Blume–Capel model on the NbO net, with J₁, h and D

The infinite NbO net consists of the integer points (x, y, z) with one or two odd coordinates, with metric R² = x² + y² + z². Each site has a spin S = 0 or ±1, and H = Σ J SᵢSⱼ + Σ D Sᵢ² − Σ h Sᵢ, counting each pair once, with couplings labelled by symmetry class.

class | R² | example | pairs per site
1 | 1 | (1,0,0) to (1,1,0) | 2

Bound the ground-state energy per site, E₀, for (J₁, h, D) = (3, 11, 2), (4, 1, 4) and (−4, 1, 2).

With spatial averages M = ⟨S⟩, Q = ⟨S²⟩ and C = ⟨SᵢSⱼ⟩, the energy per site is E = 2J₁C₁ − hM + DQ. An inequality that holds in every state of a small cluster can be averaged over all the cluster's symmetry images. That makes it a linear constraint on these moments in any configuration, periodic or not. Below, a, b, c, … are the values on a cluster's sites, in order, and brackets give the classes of their pairs. Each step adds a constraint that the last optimum violates, and minimizes E again. The steps were picked from a wider search, with the final certificate known.

For (3, 11, 2), E = −11M + 2Q + 6C₁. Term by term, E ≥ −17 at the moments (M, Q, C₁) = (1, 0, −1).
On the site a (1,0,0), the integer N = a has ⟨N⟩ = M and ⟨N²⟩ = Q, so N(N−1) ≥ 0 gives L₁ = −M + Q ≥ 0. It was −1 at the last optimum; now linear programming gives E ≥ −15 at (1, 1, −1).
On (1,0,0), (1,1,0) [in class 1], (a+b−1)(a+b−2) ≥ 0 gives L₂ = 1 − 3M + Q + C₁ ≥ 0. It was −2; now E ≥ −23/3 at (1/3, 1, −1).
On the sites of L₂, (a+b)(a+b−1) ≥ 0 gives L₃ = −M + Q + C₁ ≥ 0. It was −1/3; now E ≥ −13/2 at (1/2, 1, −1/2).
On the sites of L₂, −a − b + ab ≥ −1 in all 3² states, so L₄ = 1 − 2M + C₁ ≥ 0. It was −1/2; now E ≥ −9/2 at (1/2, 1/2, 0).
The certificate is E + 9/2 = (1/2)L₁ + (3/2)L₃ + (9/2)L₄, in which no term is negative. From above, a search of periodic cells suggests S = +1 where x + y + z ≡ 0 mod 2; otherwise S = 0 (6-site cell). Per cell SᵢSⱼ sums to 0 over 12 pairs, which matches the optimum, so E₀ = −9/2.
Relative to the ordering energy (a uniformly random configuration’s energy minus this one’s), 4/3 + 9/2 = 35/6, the gap went 214%, 180%, 54%, 34%, 0, and dropping one constraint reopens it to 26% (L₃) or 34% (L₄). Dropping just L₁ costs nothing. For general couplings the multipliers are (h + D − 4J₁)/2 on L₁, (4J₁ − h + D)/2 on L₃ and (h − D)/2 on L₄. Varying D alone, the proof holds for 1 ≤ D ≤ 11. Below 1 the structure is beaten by S = −1 where x + y + z ≡ 0 mod 2; otherwise S = +1 (6-site cell), with moments (0, 1, −1).

For (4, 1, 4), E = −M + 4Q + 8C₁. With L₁ to L₄, E ≥ −7 at (−1, 0, −1).
On the sites of L₂, (a+b)(a+b+1) ≥ 0 gives L₅ = M + Q + C₁ ≥ 0. It was −2; now E ≥ −4 at (0, 1, −1).
The certificate is E + 4 = (5/2)L₃ + (3/2)L₅ + 4(1 + C₁). Take S = −1 where x + y + z ≡ 0 mod 2; otherwise S = +1 (6-site cell). Per cell SᵢSⱼ sums to −12 over 12 pairs, which matches the optimum, so E₀ = −4.
Relative to the ordering energy, 8/3 + 4 = 20/3, the gap went 45%, 0, and dropping one constraint reopens it to 45% (L₅). Dropping just L₃ costs nothing. As Q = 1 + (1/2)L₃ + (1/2)L₅ − (1 + C₁), and Q ≤ 1 always, any configuration within ε of E₀ has 1 − (1/4)ε ≤ Q ≤ 1.

For (−4, 1, 2), E = −M + 2Q − 8C₁. With L₁ to L₅, E ≥ −8 at (0, 0, 1).
On the sites of L₂, (a−b)(a−b−1) ≥ 0 gives L₆ = Q − C₁ ≥ 0. It was −1; now E ≥ −7 at (1, 1, 1).
The certificate is E + 7 = L₁ + L₆ + 7(1 − C₁). Take S = +1 everywhere. Per cell SᵢSⱼ sums to 6 over 6 pairs, which matches the optimum, so E₀ = −7.
Relative to the ordering energy, 4/3 + 7 = 25/3, the gap went 12%, 0, and dropping one constraint reopens it to 12% (L₆). Dropping just L₁ costs nothing. For general couplings the multipliers are h on L₁, D − h on L₆ and h − 2J₁ − D on (1 − C₁). Varying h alone, the proof holds for 0 ≤ h ≤ 2.

The searches whose results were kept took 0.2 s.